Zero-point isotope shift between ⁷⁴Ge¹²C and ⁷⁴Ge¹³C

The ³Π state of ⁷⁴Ge¹²C, not rotating and with electron spin ignored, is modelled in cm⁻¹ on the whole line by

H = −6.53143 d²/dx² + V, V = 25390y² + 3000y³ − 1400y⁴ − 2500y⁵, y = 1 − e⁻ˣ < 1.

Here x = 2(r − 1.804) for a bond length r in Å, and the reduced mass 10.324 u gives the kinetic coefficient K = 6.53143. V was fitted to B3LYP/def2-TZVPP energies from 1.58 to 2.17 Å (rms error 3 cm⁻¹ about its unrounded minimum) and made to keep a single well outside that range; the rounded numbers define H.

For ⁷⁴Ge¹³C (reduced mass 11.0581 u) V is the same and K = 6.09784. With E(K) the lowest eigenvalue, bound Δ = E(6.53143) − E(6.09784), and the rms spread of r in ⁷⁴Ge¹²C. All claims are about this model, not about experiment.

Bounds, including derived ones and any figure marked "at least", are rounded outwards (lower ones down, upper ones up). Percentages of Δ come from the printed bounds, and ⟨V⟩ is the printed upper bound less the kinetic energy.

Sturm's theorem gives V ≥ 23443(y + 0.00143)² − 0.62, a Morse curve, so at each K used below

E(K) ≥ 1.00143√(23443K) − K/4 − 0.62.

This is 389.6 for ⁷⁴Ge¹²C and 376.4 for ⁷⁴Ge¹³C. The state exp(−px − be⁻ˣ) has kinetic energy Kp/2. For ⁷⁴Ge¹²C, p = 61.79 and b = 62.2 give 201.7885 and ⟨V⟩ ≈ 203.6866, so E ≤ 405.4751, with energy variance 26.34. For ⁷⁴Ge¹³C, p = 63.99 and b = 64.4 give 195.1004 and ⟨V⟩ ≈ 196.7416, so E ≤ 391.8420, with energy variance 23.92. From V ≥ 23500(y + 0.003)² − 3, the next levels are at least 1161.1 and 1122.3. Temple's inequality subtracts 26.34/755.62 and 23.92/730.46, leaving the lower bounds 405.4402 and 391.8092.

Subtracting gives −3 ≤ Δ ≤ 30 with the Morse bound, which does not even fix the sign. But H is linear in K, so E(K) is concave, and the slope Δ/0.43359 lies between those of chords reaching a distance h further out on either side, to fictitious masses. Errors in E are then multiplied by 0.43359/h, while curvature costs more as h grows. With h = 3, the Morse formula gives E(9.53143) ≥ 470.3 and E(3.09784) ≥ 268.4, so

(470.3 − 405.4751)/3 ≤ Δ/0.43359 ≤ (391.842 − 268.4)/3, or 9.3 ≤ Δ ≤ 17.9.

The table repeats this with three grades of bound on E, each also calculated at the fictitious masses. The last multiplies the trial state by a sextic in y (7 ms per mass), which gives [405.4645225, 405.4645229] and [391.8321214, 391.8321217] for the two real ones.

Δ from | Morse | Temple | Temple, 7 functions
subtraction | [−3, 30] | [13.598, 13.666] | [13.6324008, 13.6324015]
h = 3 | [9.3, 17.9] | [12.1, 16.3] | [12.1, 16.3]
h = 0.9 | [4, 22] | [12.9, 14.5] | [12.9, 14.5]
h = 0.2 | [−22, 47] | [13.22, 14.06] | [13.29, 13.99]
h = 0.06 | [−103, 125] | [13.1, 14.2] | [13.36, 13.91]
h = 0.01 | [−676, 683] | [11.8, 15.4] | [13.39, 13.88]

With the Morse bound, chords at h = 3 narrow the width from 242% of Δ to 63%. With Temple's, subtraction (0.50% of Δ) beats the best chords (6.2%, at h = 0.2). With 7 functions, subtraction (5.1×10⁻⁶% of Δ) beats the best chords (3.6%, at h = 0.01). The table's best ends give 13.6324008 ≤ Δ ≤ 13.6324015 cm⁻¹. The harmonic rule √25390·(√6.53143 − √6.09784) = 13.74898 is too high by at least 0.11; less the Morse term 0.43359/4 it is 13.64058, too high by at least 0.0081.

The slope dE/dK is ⟨−d²/dx²⟩. Chords to K = 6.53143 ± 0.007, with 11 functions, put it between 30.8971 and 30.9139, so Heisenberg's inequality gives Var x ≥ 1/(4·30.9139). In the other direction, the sum rule Σₙ(Eₙ − E₀)|x₀ₙ|² = 6.53143 gives Var x ≤ 6.53143/(E₁ − E₀). From V ≥ 23700(y + 0.006)² − 12, E₂ ≥ 1926, and Lehmann's method with 10 functions proves E₁ − E₀ ≥ 802.258. Dividing by the scale 2 Å⁻¹, the rms spread of r in ⁷⁴Ge¹²C lies in [4.496, 4.512] pm. A grid solution has 4.504 pm, with 0.65% of the sum rule beyond n = 1 (both uncertified). The harmonic value 4.4776 pm is too low by at least 0.018 pm.

Gaps and ratios use the printed bounds unless stated. Intermediate decimals and uncertified values are each rounded from full precision.